A particle in a convex pentagon

The vertices are A(0, 0), B(5, 0), C(3, 4), D(1, 5) and E(0, 4). Bound the lowest eigenvalue λ of the continuum −∇² with hard walls.

Bounds are rounded outwards (lower ones down, upper ones up), and mean energies are rounded up. Gaps and errors come from the printed bounds.

Each side has a linear function d that vanishes on it, and a point's distance from it is d/|∇d|.

side | function | length | value at (2, 2) | length/distance
AB | d₁ = y | 5 | 2 | 5/2
BC | d₂ = 10 − 2x − y | 2√5 | 4 | 5/2
CD | d₃ = 11 − x − 2y | √5 | 5 | 1
DE | d₄ = x + 4 − y | √2 | 4 | 1/2
EA | d₅ = x | 4 | 2 | 2

The area is S = 17.5, the perimeter P = 17.1224, and the last column adds up to Q = 8.5000. As d₁ + d₂ + 2d₅ = 10, the inradius is R ≤ 10/(1 + √5 + 2) ≤ 1.910. With j = 2.4048255… the first zero of J₀, the classical inequalities for convex regions give:

name | inequality | bound
Hersch | λ ≥ (π/2R)² | 0.6763
Makai | λ ≥ (πP/4S)² | 0.5905
Faber–Krahn | λ ≥ πj²/S | 1.038
Pólya–Szegő | λ ≤ j²Q/2S | 1.405
Pólya | λ ≤ (πP/2S)² | 2.363

Next, |∇ψ|² = (1/10)(∂xψ − 3∂yψ)² + (1/10)(3∂xψ + ∂yψ)². The longest chords in these directions are (5/3)×(1, −3) (between D and (8/3, 0)) and (10/7)×(3, 1) (between A and (30/7, 10/7)). On a chord t×v, the squared derivative along v costs at least π²/t², so λ ≥ π²(9/250 + 49/1000) ≥ 0.8389.

Barta's bound is the infimum of −∇²φ/φ for a positive φ. With φ = d₁ d₂^0.8 d₃^0.2 d₄^0.3 d₅^0.8 that ratio is

0.8/d₂² + 0.8/d₃² + 0.42/d₄² + 0.16/d₅² + 1.6/(d₁d₂) + 0.8/(d₁d₃) + 0.6/(d₁d₄) − 1.28/(d₂d₃) + 0.48/(d₂d₄) + 2.56/(d₂d₅) − 0.12/(d₃d₄) + 0.32/(d₃d₅) − 0.48/(d₄d₅).

Exact Bernstein coefficients on 14 triangles show it to be at least 0.736. At (1.7, 1.9), where d = (1.9, 4.7, 5.5, 3.8, 1.7), it is 0.7379. This bound is below Faber–Krahn's.

Crouzeix–Raviart elements prove λ₂ ≥ 2.53, so Temple's bound is mean − variance/(2.53 − mean). The trial states are d₁d₂d₃d₄d₅ times a polynomial. The mean energy and variance below belong to the polynomial that is best for Temple, and Rayleigh's upper bound has its own.

degree | terms | mean | variance | Temple | Rayleigh | gap/Rayleigh | time
0 | 1 | 1.489 | 1.452 | 0.094 | 1.489 | 94% | 4 ms
1 | 3 | 1.242 | 0.2243 | 1.067 | 1.224 | 13% | 5 ms
2 | 6 | 1.3123 | 0.2734 | 1.087 | 1.205 | 9.8% | 6 ms
4 | 15 | 1.4524 | 0.311 | 1.163 | 1.197 | 2.8% | 10 ms
6 | 28 | 1.45842 | 0.308 | 1.170 | 1.194 | 2.0% | 20 ms
8 | 45 | 1.4492 | 0.297 | 1.174 | 1.19253 | 1.6% | 30 ms

Lehmann–Goerisch with 501 quintic finite-element functions gives 1.191871 ≤ λ ≤ 1.191873. Measured from the latter, Temple's error at degree 8 is about 27 times Rayleigh's. At C, with 143.1°, ψ grows as r^1.26, but these polynomials as r².